H₄³⁺ as a long rectangle, lowest π state: a two-sided bound from Temple's inequality, with the next level bounded by Sturmians

An electron moves around these fixed nuclei, with positions (x, y, z) in bohr:
  1: charge 1 at (1.2, 0.6, 0)
  2: charge 1 at (1.2, −0.6, 0)
  3: charge 1 at (−1.2, 0.6, 0)
  4: charge 1 at (−1.2, −0.6, 0)
E is the lowest level that is odd in z. In atomic units, without the constant repulsion between the nuclei, H = −∇²/2 + V, where V is the sum over the nuclei of −(charge)/(distance from the nucleus). The lowest such state is χ = z times a positive function, as it has no nodes beyond those that its symmetry forces. Since ∇²χ = 0, ∇²(χf) = χΔf, where Δf = ∇²f + 2∇χ·∇f/χ.
A variational calculation with many Gaussians gives E ≈ −1.2243 (computed). It guides the search, but the proof does not rely on it. The task is to bound E from both sides, without a basis set. Proved bounds are rounded outwards at each step, and the window comes from the printed bounds.

Let E₁ be the next level among states that are odd in z and even in x and y, as the lowest one is. On these states (H − E)(H − E₁) ≥ 0, as no level lies between. For a trial state with mean ⟨H⟩ < E₁ and variance σ² = ⟨H²⟩ − ⟨H⟩², that gives
  ⟨H⟩ − σ²/(E₁ − ⟨H⟩) ≤ E ≤ ⟨H⟩ (Temple's inequality).
E₁ may be replaced by a proved lower bound that is still above ⟨H⟩, but not by a variational estimate, which is too high. So first bound E₁ from below.

Let T = (k² − ∇²)/2. By the Birman–Schwinger principle, H has as many levels below −k²/2 as −kT⁻¹V has eigenvalues above k. For one nucleus of charge Z, that operator's eigenvalues are Z/n, and its eigenfunctions are the Sturmians of shell n, which are hydrogen-like orbitals that all have the exponent k. Keep the shells n ≤ N on each nucleus, and raise its other eigenvalues to Z/(N + 1). In the inner product ⟨f|T|g⟩, that gives
  −kT⁻¹V ≤ C + F,
where the number C is the sum of Z/(N + 1) over the nuclei, and F is the sum of Z(1/n − 1/(N + 1)) times the projection on each shell that is kept. F has finite rank, so its eigenvalues are those of a small matrix of the Sturmians' overlaps. These are polynomials times exponentials, such as (1 + kR) exp(−kR) for two 1s Sturmians a distance R apart. If C plus F's second largest eigenvalue on these states is at most k, then E₁ ≥ −k²/2. Here are the smallest such k, rounded up, as shells are added:
  N | size of the matrix | C | k | F's two largest eigenvalues | −k²/2, rounded down
  2 | 1 | 1.333 | 1.34 | 0.374 and no other | −0.90
  3 | 4 | 1.000 | 1.19 | 0.694, 0.179 | −0.71
At k = 1.19, the condition was verified in interval arithmetic, which proves E₁ ≥ −0.71.

Terms that are alike share a coefficient, and are written as sums:
  Σ is over all the nuclei
  Σ_K is over the pairs (1, 2) and (3, 4), 1.2 apart
  Σ_L is over the pairs (1, 3) and (2, 4), 2.4 apart
  Σ_M is over the pairs (1, 4) and (2, 3), 2.7 apart
Inside a sum, a is the electron's distance from the first nucleus and b from the second. So |∇a| = 1 and Δa = 4/a, and c = ∇a·∇b is the cosine of the angle between the directions to the two nuclei. Also r² = x² + y² + z².

Now take ψ = χP, with P a combination of Slater-like functions, so that Hψ = χ(VP − ΔP/2). The variance is the mean square of Hψ/ψ − ⟨H⟩, the deviation of the local energy. The tables of regions show where that is large, but do not steer the search. Each round scans a fixed list of functions, with exponents and constants sized from the variational calculation, skipping any that are nearly combinations of those in use. Of the candidates that do not raise ⟨H⟩ too far, it keeps the one that gives the least σ². The others shown are sampled afterwards, favouring a low σ² or ⟨H⟩ but leaving out near-ties with the one kept. These rounds are only computed, and the last state is then treated rigorously.

Using the computed E, draw an exponent at random near 0.9√(−2E), and round it. Start with equal orbitals on all the nuclei, P = Σ(exp(−1.3a)).
Then ⟨H⟩ ≈ −1.19 and σ² ≈ 0.064. Temple's correction is about 0.064/0.48 ≈ 0.13.

Round 1. The variance comes from these regions:
  region | probability | share of σ² | mean deviation there
  within 0.5 of a nucleus | 1% | 34% | 1.4
  in between | 90% | 65% | −0.02
  over 3 from every nucleus | 9% | 1% | 0.06
Some of the candidates have these Laplacians:
  f = Σ_M(exp(−0.26a − 1.04b) + exp(−1.04a − 0.26b)), Δf = Σ_M((−1.04/a − 4.16/b + 0.0676(17 + 8c)) exp(−0.26a − 1.04b) + (−4.16/a − 1.04/b + 0.0676(17 + 8c)) exp(−1.04a − 0.26b)).
  f = Σ_L(ab exp(−0.65a − 0.65b)), Δf = Σ_L((4a/b + 4b/a − 1.3a(3 + c) − 1.3b(3 + c) + 2c + 0.845ab(1 + c)) exp(−0.65a − 0.65b)).
  f = Σ_M((a − b) exp(−1.3a) + (b − a) exp(−1.3b)), Δf = Σ_M((4/a − 5.2(a − b)/a − 4/b + 2.6(c − 1) + 1.69(a − b)) exp(−1.3a) + (−4/a + 4/b − 5.2(b − a)/b + 2.6(c − 1) + 1.69(b − a)) exp(−1.3b)).
  f = Σ_K(exp(−a − b)), Δf = Σ_K((−4/a − 4/b + 2 + 2c) exp(−a − b)).
With the coefficients that minimize σ² for each of the 86 candidates, the results include:
  function | its coefficient | ⟨H⟩ | σ²
  Σ_M(exp(−0.26a − 1.04b) + exp(−1.04a − 0.26b)) | −6.3 | −1.2202 | 0.00299
  Σ_L(ab exp(−0.65a − 0.65b)) | 0.15 | −1.1707 | 0.0447
  Σ_M((a − b) exp(−1.3a) + (b − a) exp(−1.3b)) | 0.22 | −1.2202 | 0.00318
  Σ_K(exp(−a − b)) | −0.98 | −1.1911 | 0.0527
Keep Σ_M(exp(−0.26a − 1.04b) + exp(−1.04a − 0.26b)). Rounded, P = Σ(exp(−1.3a)) − 6 Σ_M(exp(−0.26a − 1.04b) + exp(−1.04a − 0.26b)).
Then ⟨H⟩ ≈ −1.2202 and σ² ≈ 0.0030. Temple's correction is about 0.0030/0.51 ≈ 0.0059.

Round 2. The variance comes from these regions:
  region | probability | share of σ² | mean deviation there
  within 0.5 of a nucleus | 1% | 2% | 0.02
  in between | 89% | 61% | −0.011
  over 3 from every nucleus | 10% | 37% | 0.10
Some of the candidates have these Laplacians:
  f = Σ_M(exp(−a − b)), Δf = Σ_M((−4/a − 4/b + 2 + 2c) exp(−a − b)).
  f = Σ(a exp(−1.3a)), Δf = Σ((4/a − 7.8 + 1.69a) exp(−1.3a)).
  f = Σ_M(ab exp(−0.65a − 0.65b)), Δf = Σ_M((4a/b + 4b/a − 1.3a(3 + c) − 1.3b(3 + c) + 2c + 0.845ab(1 + c)) exp(−0.65a − 0.65b)).
  f = Σ_K(b² exp(−1.3a) + a² exp(−1.3b)), Δf = Σ_K((10 − 5.2b²/a + 1.69b² − 5.2bc) exp(−1.3a) + (10 − 5.2a²/b + 1.69a² − 5.2ac) exp(−1.3b)).
  f = r² exp(−1.3√(10 + r²)), Δf = (10 + 1.69r⁴/(10 + r²) + 1.3r⁴/((10 + r²)√(10 + r²)) − 11.7r²/√(10 + r²)) exp(−1.3√(10 + r²)).
  f = Σ_K(b exp(−1.3a) + a exp(−1.3b)), Δf = Σ_K((4/b − 5.2b/a + 1.69b − 2.6c) exp(−1.3a) + (4/a − 5.2a/b + 1.69a − 2.6c) exp(−1.3b)).
With the coefficients that minimize σ² for each of the 84 candidates, the results include:
  function | its coefficient | ⟨H⟩ | σ²
  Σ_M(exp(−a − b)) | −4.0 | −1.22192 | 0.00232
  Σ(a exp(−1.3a)) | 0.18 | −1.22302 | 0.00170
  Σ_M(ab exp(−0.65a − 0.65b)) | 0.14 | −1.22406 | 7.05×10⁻⁴
  Σ_K(b² exp(−1.3a) + a² exp(−1.3b)) | 0.066 | −1.22401 | 4.96×10⁻⁴
  r² exp(−1.3√(10 + r²)) | 0.90 | −1.22355 | 0.00116
  Σ_K(b exp(−1.3a) + a exp(−1.3b)) | 0.30 | −1.22353 | 9.49×10⁻⁴
Keep Σ_K(b² exp(−1.3a) + a² exp(−1.3b)). Rounded, P = Σ(exp(−1.3a)) − 6 Σ_M(exp(−0.26a − 1.04b) + exp(−1.04a − 0.26b)) + 0.066 Σ_K(b² exp(−1.3a) + a² exp(−1.3b)).
Then ⟨H⟩ ≈ −1.22398 and σ² ≈ 5.1×10⁻⁴. Temple's correction is about 5.1×10⁻⁴/0.51 ≈ 0.0010.

Round 3. The variance comes from these regions:
  region | probability | share of σ² | mean deviation there
  within 0.5 of a nucleus | 1% | 16% | 0.07
  in between | 92% | 61% | −0.001
  over 3 from every nucleus | 7% | 23% | 0.010
Some of the candidates have these Laplacians:
  f = Σ_K((a − b) exp(−1.3a) + (b − a) exp(−1.3b)), Δf = Σ_K((4/a − 5.2(a − b)/a − 4/b + 2.6(c − 1) + 1.69(a − b)) exp(−1.3a) + (−4/a + 4/b − 5.2(b − a)/b + 2.6(c − 1) + 1.69(b − a)) exp(−1.3b)).
  f = Σ_M((a² − b²) exp(−4a) + (b² − a²) exp(−4b)), Δf = Σ_M((−32a + 16b²/a + 16a² − 16b² + 16bc) exp(−4a) + (16a²/b − 32b − 16a² + 16ac + 16b²) exp(−4b)).
  f = Σ(a exp(−2a)), Δf = Σ((4/a − 12 + 4a) exp(−2a)).
  f = z² exp(−2√(10 + r²)), Δf = (6 + 4r²z²/(10 + r²) + 2r²z²/((10 + r²)√(10 + r²)) − 18z²/√(10 + r²)) exp(−2√(10 + r²)).
With the coefficients that minimize σ² for each of the 83 candidates, the results include:
  function | its coefficient | ⟨H⟩ | σ²
  Σ_K((a − b) exp(−1.3a) + (b − a) exp(−1.3b)) | −0.083 | −1.22399 | 4.42×10⁻⁴
  Σ_M((a² − b²) exp(−4a) + (b² − a²) exp(−4b)) | −0.021 | −1.22406 | 3.98×10⁻⁴
  Σ(a exp(−2a)) | −0.31 | −1.22410 | 3.10×10⁻⁴
  Σ_L(exp(−1.3b)/(5 + a) + exp(−1.3a)/(5 + b)) | 1.5 | −1.22398 | 4.87×10⁻⁴
  z² exp(−2√(10 + r²)) | 11 | −1.22422 | 3.16×10⁻⁴
Keep Σ(a exp(−2a)). Rounded, P = Σ(exp(−1.3a)) − 6.2 Σ_M(exp(−0.26a − 1.04b) + exp(−1.04a − 0.26b)) + 0.065 Σ_K(b² exp(−1.3a) + a² exp(−1.3b)) − 0.3 Σ(a exp(−2a)).
Then ⟨H⟩ ≈ −1.22410 and σ² ≈ 3.1×10⁻⁴. Temple's correction is about 3.1×10⁻⁴/0.51 ≈ 6.1×10⁻⁴.

Round 4. The variance comes from these regions:
  region | probability | share of σ² | mean deviation there
  within 0.5 of a nucleus | 1% | 7% | within ±0.005
  in between | 92% | 65% | −0.001
  over 3 from every nucleus | 7% | 28% | 0.009
Some of the candidates have these Laplacians:
  f = exp(−2√(3 + r²)), Δf = (4r²/(3 + r²) + 2r²/((3 + r²)√(3 + r²)) − 10/√(3 + r²)) exp(−2√(3 + r²)).
  f = Σ_L(exp(−0.26a − 1.04b) + exp(−1.04a − 0.26b)), Δf = Σ_L((−1.04/a − 4.16/b + 0.0676(17 + 8c)) exp(−0.26a − 1.04b) + (−4.16/a − 1.04/b + 0.0676(17 + 8c)) exp(−1.04a − 0.26b)).
  f = Σ_M(exp(−2a − 2b)), Δf = Σ_M((−8/a − 8/b + 8 + 8c) exp(−2a − 2b)).
  f = y² exp(−2√(3 + r²)), Δf = (2 + 4r²y²/(3 + r²) + 2r²y²/((3 + r²)√(3 + r²)) − 18y²/√(3 + r²)) exp(−2√(3 + r²)).
With the coefficients that minimize σ² for each of the 82 candidates, the results include:
  function | its coefficient | ⟨H⟩ | σ²
  exp(−2√(3 + r²)) | −8.5 | −1.22418 | 2.49×10⁻⁴
  Σ_L(exp(−0.26a − 1.04b) + exp(−1.04a − 0.26b)) | −0.20 | −1.22411 | 3.07×10⁻⁴
  Σ_M(exp(−2a − 2b)) | 2.2 | −1.22409 | 3.05×10⁻⁴
  z² exp(−2√(10 + r²)) | 9.0 | −1.22423 | 2.13×10⁻⁴
  y² exp(−2√(3 + r²)) | −0.97 | −1.22412 | 2.84×10⁻⁴
Keep z² exp(−2√(10 + r²)). Rounded, P = Σ(exp(−1.3a)) − 6 Σ_M(exp(−0.26a − 1.04b) + exp(−1.04a − 0.26b)) + 0.056 Σ_K(b² exp(−1.3a) + a² exp(−1.3b)) − 0.2 Σ(a exp(−2a)) + 9z² exp(−2√(10 + r²)).
Then ⟨H⟩ ≈ −1.22423 and σ² ≈ 2.1×10⁻⁴. Temple's correction is about 2.1×10⁻⁴/0.51 ≈ 4.1×10⁻⁴.
One more round finds a smaller σ², but it is below the search's preset floor on σ², so that state is not kept, and the search stops.

For the last state kept, integration with interval arithmetic on boxes, with separate bounds at the nuclei and far away, gives −1.224268 ≤ ⟨H⟩ ≤ −1.224195 and σ² ≤ 2.17×10⁻⁴. Temple's correction is at most 2.17×10⁻⁴/0.514 ≤ 4.23×10⁻⁴, which proves −1.224691 ≤ E ≤ −1.224195, a window of 5.0×10⁻⁴.